Two bosons and an impurity in a one-dimensional trap

Two identical bosons A of mass 3 and an atom B of mass 2 move on a continuous line, each in a harmonic trap with ħ = ω = 1. Pairs repel by gδ(x − x′), with g(AA) = 10 and g(AB) = 10. E is the second level of odd parity of the internal motion, without the centre of mass's ½.

Bounds are rounded outwards (lower ones down, upper ones up). Gaps come from the printed numbers.

In mass-scaled coordinates this is a plane oscillator, where a pair of reduced mass μ makes a δ line of strength γ = g√μ: 10√(3/2) = 12.247 for AA and 10√(6/5) = 10.954 for AB. Each ordering fills a wedge of angle φ, with cos²φ = (3/2) × (6/5)/3² = 1/5 (63.435°) for AAB and cos²φ = (6/5) × (6/5)/2² = 9/25 (53.130°) for ABA. Free levels are 2, 4, 4, 6, 6, 6, 8, 8, …, and hard cores on all three pairs give 3 + 180°/63.435° in AAB, so 4 ≤ E ≤ 5.838.

In the free states with (3, 0) and (1, 2) quanta along and across AA, √π V = 12.247 × [[1, 0], [0, 1/2]] + 2 × 10.954 × [[1/5, −0.1386], [−0.1386, 29/50]] ≈ [[16.629, −3.036], [−3.036, 18.830]], with eigenvalues 14.500 and 20.959, so first order estimates 4 + 14.500/√π = 12.181, beyond even the hard-core value.

Weinstein weakens each line by letting it act on only n Hermite modes. With G their free resolvent, each negative eigenvalue of 1/γ + G(ε) is a level lifted above ε. Take ε = 4.61 and the mode x exp(−x²/2), which leaves 3.11 for the motion across. On one line G = Γ(−1.305)/2Γ(−0.805) = −0.280086. Between lines whose directions differ by θ, √π G = Σⱼ C(2j, j) 4⁻ʲ cos²ʲ⁻¹θ (cos²θ − 2j sin²θ)/(2j + 2 − ε):
AA and AB, θ = 63.435°: √(1/5) × [−1/2.61 + (7/10)/0.61 − (9/40)/1.39 − (23/400)/3.39 − (217/16000)/5.39 + …], so the whole series gives G = 0.146984
AB and the other AB, θ = 180° − 53.130°: −√(9/25) × [−1/2.61 + (23/50)/0.61 − (297/1000)/1.39 − 0.141/3.39 − 0.0607/5.39 + …], so G = −0.033678.
On AA and the normalized sum of the AB modes (whose coupling to AA gains √2), 1/γ + G = [[0.081650 − 0.280086, 0.207867], [0.207867, 0.091287 − 0.280086 − 0.033678]], with eigenvalues −0.419 and −0.0022. Of three free levels under 4.61, one can stay, so E ≥ 4.61. At 4.66, [[−0.152, 0.177], [0.177, −0.156]] lifts one of three, too few.

Rayleigh–Ritz with polynomials in each wedge's polar coordinates gives upper bounds. Gaps are relative to the shift from 4, about 1.58.
n | trial functions | lower | upper | gap | time
1 | hard cores | 4.61 | 5.84 | 78% | 70 ms
2 | hard cores | 5.38 | 5.84 | 29% | 60 ms
4 | 40 | 5.5771 | 5.5847 | 0.48% | 70 ms
8 | 84 | 5.58192 | 5.58238 | 0.029% | 80 ms
16 | 180 | 5.582324 | 5.582379 | 0.0035% | 0.18 s
32 | 288 | 5.5823711 | 5.5823789 | 0.00049% | 0.53 s
So 5.5823711 ≤ E ≤ 5.5823789. Eight modes give 4.343 without AA (whose trial ⟨V⟩ is 0.156) and 4.866 without AB (whose trial ⟨V⟩ is 0.082).

The same methods enclose the other low levels of this symmetry.
level | free | bounds (lower at n = 8) | all cores hard
lowest | 2 | [3.622901, 3.623001] | 1 + 180°/63.435° ≈ 3.838 in AAB
third | 4 | [6.372744, 6.372746] | 1 + 360°/63.435° ≈ 6.675 in AAB
fourth | 6 | [7.522064, 7.522110] | 1 + 360°/53.130° ≈ 7.776 in ABA
fifth | 6 | [7.5473, 7.5487] | 5 + 180°/63.435° ≈ 7.838 in AAB
sixth | 6 | [8.338884, 8.338891] | 3 + 360°/63.435° ≈ 8.675 in AAB

Scaling all couplings:
g(AA), g(AB) | lower at n = 16 | upper
1, 1 | 4.5987380 | 4.5987439
5, 5 | 5.364844 | 5.364891
20, 20 | 5.705994 | 5.706052
100, 100 | 5.810700 | 5.810756